Casimir bounds for Cu₅Fe₂ as a three-bladed propeller of triangles

Sites 1, 2, 3, 6, 7 are Cu²⁺ (s = 1/2); sites 4, 5 are Fe³⁺ (s = 5/2). H = Σ J Sᵢ·Sⱼ over 9 bonds (model values, cm⁻¹):
J = 40 on 2–3, 6–7
J = 20 on 1–2, 1–3, 1–4, 1–5, 1–6, 1–7
J = 10 on 4–5
Bound E₀, the lowest of its 1152 energies, by splitting H into solvable pieces.

Bounds are rounded outwards (lower ones down, upper ones up). Gaps come from the printed bounds.

If H is a sum of pieces, E₀ is at least the sum of their lowest eigenvalues. S(A) sums the spins on the sites A, so S(A)² = Σ s(s+1) + 2Σ Sᵢ·Sⱼ. Two such spins of sizes a and b, coupled to c (written a ⊗ b → c), have S(A)·S(B) = [c(c+1) − a(a+1) − b(b+1)]/2. Images are under the 16 symmetries generated by (4 5), (6 7), (2 3) and (2 6)(3 7).

Minimizing each bond, E₀ ≥ −4×20×(1/2)×(1/2 + 1) − 2×20×(1/2)×(5/2 + 1) − 2×40×(1/2)×(1/2 + 1) − 10×(5/2)×(5/2 + 1) = −277.5. That would need S₁·S(2…7) = −4×0.75 − 2×1.75 = −6.5, below its minimum −4.

A star is a site with some of its neighbours. A linear program shares the couplings among stars:
  15 S₁·S(4,5) ≥ −15×(1/2)×(5 + 1) = −45
  20 S₂·S(1,3) ≥ −20×(1/2)×(1 + 1) = −20; likewise S₃·S(1,2), S₆·S(1,7) and S₇·S(1,6)
  5 S₄·S(1,5) ≥ −5×(5/2)×(3 + 1) = −50; likewise S₅·S(1,4)
Pairs in several pieces get their full J: 15 + 5 = 20 on 1–4; 2×20 = 40 on 2–3; 2×5 = 10 on 4–5 (and pairs equivalent by symmetry). So E₀ ≥ −45 − 4×20 − 2×50 = −225. No weights do better: ⟨Sᵢ·Sⱼ⟩ = −0.25 on 1–2, 1–3, 1–6, 1–7; −1.5 on 1–4, 1–5; −0.75 on 2–3, 6–7; −8.5 on 4–5 obeys all such inequalities at this energy. But it makes S(1,4,5)² = 18.25 + 2×(−2×1.5 − 8.5) = −4.75, below its minimum 0.75.

Adding triangles:
  10 S₁·S(4,5) ≥ −10×(1/2)×(5 + 1) = −30
  10 S(1,2,3)² ≥ 10×(1/2)×(3/2) = 7.5; likewise S(1,6,7)²
  5 S(1,4,5)² ≥ 5×(1/2)×(3/2) = 3.75
  20 S₂·S₃ ≥ −20×(1/2)×(1/2 + 1) = −15; likewise S₆·S₇
Pairs in several pieces get their full J: 2×10 = 20 on 1–4; 2×20 = 40 on 2–3 (and pairs equivalent by symmetry). Subtract the squares' s(s+1) terms, 65×0.75 + 10×8.75 = 136.25. So E₀ ≥ −30 + 2×7.5 + 3.75 − 2×15 − 136.25 = −177.5.

S(A)², S(B)² and S(A)·S(B) commute, so mixed pieces are solvable too, bonded or not:
  20 S₁·S(4,5) + 5 S(4,5)² is least at 1/2 ⊗ 1 → 1/2: 20×(−1) + 5×2 = −10
  10 S(1,2,3)² ≥ 10×(1/2)×(3/2) = 7.5; likewise S(1,6,7)²
  20 S₂·S₃ ≥ −20×(1/2)×(1/2 + 1) = −15; likewise S₆·S₇
Pairs in several pieces get their full J: 2×20 = 40 on 2–3 (and pairs equivalent by symmetry). Subtract the squares' s(s+1) terms, 60×0.75 + 10×8.75 = 132.5. So E₀ ≥ −10 + 2×7.5 − 2×15 − 132.5 = −157.5.

Any state's mean energy bounds E₀ from above. A collinear state with 2, 4, 6 down frustrates 1–3, 1–5, 1–7 and gives −62.5 − 25 − 2×10 − 2×5 + 2×5 + 25 = −82.5. In a coupled state Sᵢ acts as gᵢS(A) (projection theorem), with g = 1 at first. Joining A to B adds the energy K times the product S(A)·S(B), where K = Σ J gᵢgⱼ over the bonds between them:
  S₆ with S₇, 1/2 ⊗ 1/2 → 0: product (0 − 0.75 − 0.75)/2 = −0.75, K = 40, energy −30.
  S₂ with S₃, 1/2 ⊗ 1/2 → 0: product (0 − 0.75 − 0.75)/2 = −0.75, K = 40, energy −30.
  S₄ with S₅, 5/2 ⊗ 5/2 → 1: product (2 − 8.75 − 8.75)/2 = −7.75, K = 10, energy −77.5; g scales by 1/2 and 1/2.
  S₁ with S(4,5), 1/2 ⊗ 1 → 1/2: product (0.75 − 0.75 − 2)/2 = −1, K = 2×20×(1/2) = 20, energy −20.
So E₀ ≤ −2×30 − 77.5 − 20 = −157.5, with S = 1/2 carried by S(1,4,5).

method | certified E₀ | relative gap to −157.50
9 bonds | ≥ −277.50 | 76%
+ 63 stars | ≥ −225.00 | 43%
+ 3 triangles | ≥ −177.50 | 13%
5 pieces as above | ≥ −157.50 | 0
SDP, ⟨O†O⟩ ≥ 0 for O linear in the spins (6 moments, <0.1 s) | ≥ −170.01 | 7.9%
SDP, O quadratic (28 moments, <0.1 s) | ≥ −157.5001 | <0.001%
collinear | ≤ −82.50 | 48%
coupled | ≤ −157.50 | 0

The bounds meet: E₀ = −157.5 cm⁻¹ exactly, and the coupled state minimizes every piece of the last split at once.